Extended Bose–Hubbard model on the plaquette square lattice at fixed chemical potential: moment bootstrap

Each site of the infinite plaquette square lattice (disjoint 2×2 plaquettes, joined by link bonds) holds any number of bosons, n = b†b. A site has 2 plaquette bonds and 2 link bonds.
H = −Σ_plaquette (b_i†b_j + h.c.) − ¼ Σ_link (b_i†b_j + h.c.) + (3/2) Σ_plaquette n_i n_j + (3/8) Σ_link n_i n_j + 6 Σ n_i(n_i − 1) − 7 Σ n_i.
Bound e, the lowest energy per site over all particle numbers.

Bounds and proved ranges are rounded outwards (lower ends down, upper ends up). Gaps come from the rounded bounds.

For a first lower bound, dropping (b_i − b_j)†(b_i − b_j) ≥ 0 and n_i n_j ≥ 0 from every bond leaves 6n(n − 1) − (19/2)n on each site. For n = 0, 1, 2, … this convex function starts 0, −19/2, −7, 15/2, so e ≥ −19/2.

Trial states give the upper bounds −5.224 from a mean-field product with ⟨n⟩ = 0.95 and |⟨b⟩| = 0.54; −5.525 from a product of clusters of 4 sites.

The bootstrap works with the moments of a large periodic lattice's ground state, which stays a ground state when averaged over the space group, complex conjugation and the global phase. Let 1 be a neighbour of site 0 across a plaquette bond and 2 be a neighbour across a link bond, and average over the choices. Then
e = −7⟨n⟩ + 6⟨b†²b²⟩ − 2⟨b₀†b₁⟩ − ½⟨b₀†b₂⟩ + (3/2)⟨n₀n₁⟩ + (3/8)⟨n₀n₂⟩.
Minimizing this under constraints that the ground state obeys gives a lower bound. For any operators O, the matrix ⟨O†O′⟩ is positive (positivity), and ⟨[H, O]⟩ = 0 (stationarity). As no O can lower the energy, the matrix G(O, O′) = ½⟨O†[H, O′] + O′†[H, O]⟩ is positive too (stability). For example,
G(b, b) = 7⟨n⟩ − 12⟨b†²b²⟩ + 2⟨b₀†b₁⟩ + ½⟨b₀†b₂⟩ − 3⟨n₀n₁⟩ − ¾⟨n₀n₂⟩
G(b†, b†) = −7 + (83/4)⟨n⟩ + 12⟨b†²b²⟩ − 2⟨b₀†b₁⟩ − ½⟨b₀†b₂⟩ + 3⟨n₀n₁⟩ + ¾⟨n₀n₂⟩
G(n, n) = 2⟨b₀†b₁⟩ + ½⟨b₀†b₂⟩
G(b², b²) = 2⟨b†²b²⟩ − 24⟨b†³b³⟩ + 4⟨b₀†²b₀b₁⟩ + ⟨b₀†²b₀b₂⟩ − 6⟨b₀†²b₁†b₀²b₁⟩ − (3/2)⟨b₀†²b₂†b₀²b₂⟩
G(b†b², b†b²) = −5⟨b†²b²⟩ − 29⟨b†³b³⟩ − 12⟨b†⁴b⁴⟩ + 4⟨b₀†²b₀b₁⟩ + ⟨b₀†²b₀b₂⟩ − 3⟨b₀†²b₁†b₀²b₁⟩ − ¾⟨b₀†²b₂†b₀²b₂⟩ + 2⟨b₀†³b₀²b₁⟩ + ½⟨b₀†³b₀²b₂⟩ − 3⟨b₀†³b₁†b₀³b₁⟩ − ¾⟨b₀†³b₂†b₀³b₂⟩
G(b†², b†²) = −4 + 151⟨n⟩ + 142⟨b†²b²⟩ + 24⟨b†³b³⟩ − 8⟨b₀†b₁⟩ − 2⟨b₀†b₂⟩ + 24⟨n₀n₁⟩ + 6⟨n₀n₂⟩ − 4⟨b₀†²b₀b₁⟩ − ⟨b₀†²b₀b₂⟩ + 6⟨b₀†²b₁†b₀²b₁⟩ + (3/2)⟨b₀†²b₂†b₀²b₂⟩
G(b, b†b²) = −5⟨b†²b²⟩ − 12⟨b†³b³⟩ + 2⟨b₀†²b₀b₁⟩ + ½⟨b₀†²b₀b₂⟩ − 3⟨b₀†²b₁†b₀²b₁⟩ − ¾⟨b₀†²b₂†b₀²b₂⟩

The first rung is positivity for the operators 1, b₀², b₀³, and b, b† and n on site 0 and its 4 neighbours. Later rungs add stationarity and stability, which grow with the moments in use, and these groups of operators with their adjoints (not counting any that the first rung has):
hops (8 operators): b_i†b_j, n_j on bonds at site 0
far (40 operators): b within three steps
two-step (28 operators): b_i†b_k for two-step paths that contain site 0
cubics (42 operators): b_i, n_i b_i, n_i b_j, b_i†b_j² on the hops' bonds
pairs (17 operators): b_i², b_i b_j there
quartics (25 operators): b_i†²b_i², b_i†²b_i b_j, n_i n_j there
integers: ⟨O†(n₀ − m)(n₀ − m − 1)O′⟩ is positive, for m = 0…3 and O of degree 2 or less
Each dual certificate is checked in interval arithmetic. Its residual is controlled by a priori bounds ⟨b†ᵏbᵏ⟩ ≤ 1.8, 1.5, 0.57, 0.29, … for k = 1, 2, …, which follow from G(bᵏ, bᵏ) ≥ 0.

Each row keeps the earlier constraints. Where there was a choice, the first column shows the gap that each candidate would leave, and the best was taken. Gaps to −5.525 are relative to the size of the best trial state's hopping energy, which is 0.824.
gap if added | added | moments | largest matrix | e ≥ | gap | seconds (other candidates excluded)
– | first rung | 15 | 6 | −7.626 | 255% | 0.03
– | stationarity and stability | 46 | 6 | −7.626 | 255% | 0.04
hops 55%, far 255%, two-step 159%, cubics 59%, pairs 255%, quartics 255%, integers 236% | hops | 201 | 14 | −5.980 | 55% | 0.1
far 55%, two-step 41%, cubics 36%, pairs 48%, quartics 37%, integers 55% | cubics | 251 | 26 | −5.821 | 36% | 0.2
far 30%, two-step 30%, pairs 32%, quartics 29%, integers 30% | quartics | 1346 | 39 | −5.766 | 29% | 4
far 21%, two-step 20%, pairs 27%, integers 25% | two-step | 1394 | 67 | −5.691 | 20% | 4
far 16%, pairs 17%, integers 16% | integers | 1418 | 67 | −5.657 | 16% | 5
far 12%, pairs 16% | far | 2922 | 67 | −5.620 | 12% | 26
– | pairs | 2922 | 67 | −5.620 | 12% | 28
The last rung has 206 stationarity equations. Its gap is 34% without stability, 17% without quartics, 17% without cubics, 17% without hops, 16% without far, 15% without two-step, 13% without integers and still 12% without stationarity or without pairs.

Some optimal moments of the first and last rungs follow. They are uncertified, and quantities at an optimum use their unrounded values. Extremizing a moment on the last rung, with the energy held below the best trial state's, proves a range for it. A dash marks a first-rung moment that isn't in e, or a range that wasn't calculated.
moment | first rung | last rung | proved range
⟨n⟩ | 1.00 | 0.97 | 0.88 to 1.04
⟨b†²b²⟩ | 0.00 | 0.10 | 0.05 to 0.17
⟨b₀†b₁⟩ | 1.00 | 0.49 | 0.33 to 0.59
⟨b₀†b₂⟩ | 1.000 | 0.277 | –
⟨n₀n₁⟩ | 1.000 | 0.884 | –
⟨b†³b³⟩ | – | 0.004 | –
At the last optimum, G(b, b†b²)² ≤ G(b, b) G(b†b², b†b²) reads 0.208² ≤ 3.35 × 0.301. The bounds leave open whether the density is exactly 1. In all, −5.620 ≤ e ≤ −5.525. Fitted to the last rung's moments, the operator A ≈ b₀ + 5.47n₀b₀ − 1.21 Σ_plaquette b_j − 0.24 Σ_link b_j + 0.074n₀ Σ_plaquette b_j − 0.038n₀ Σ_link b_j − 0.32 Σ_plaquette n_j b_j − 0.079 Σ_link n_j b_j has ⟨A†A⟩ = 0.038 before rounding, against 0.97 for its first term alone, so its square is a nearly tight constraint.

With stationarity, stability, hops, cubics and quartics added, at other chemical potentials:
coefficient of Σ n | e ≥ | trial state's e | ⟨n⟩
−1 | −1.17 | −1.01 | 0.35 to 0.65
−4 | −3.10 | −2.85 | 0.58 to 0.96
−10 | −8.75 | −8.52 | 0.93 to 1.22
−13 | −12.20 | −11.86 | 1.05 to 1.46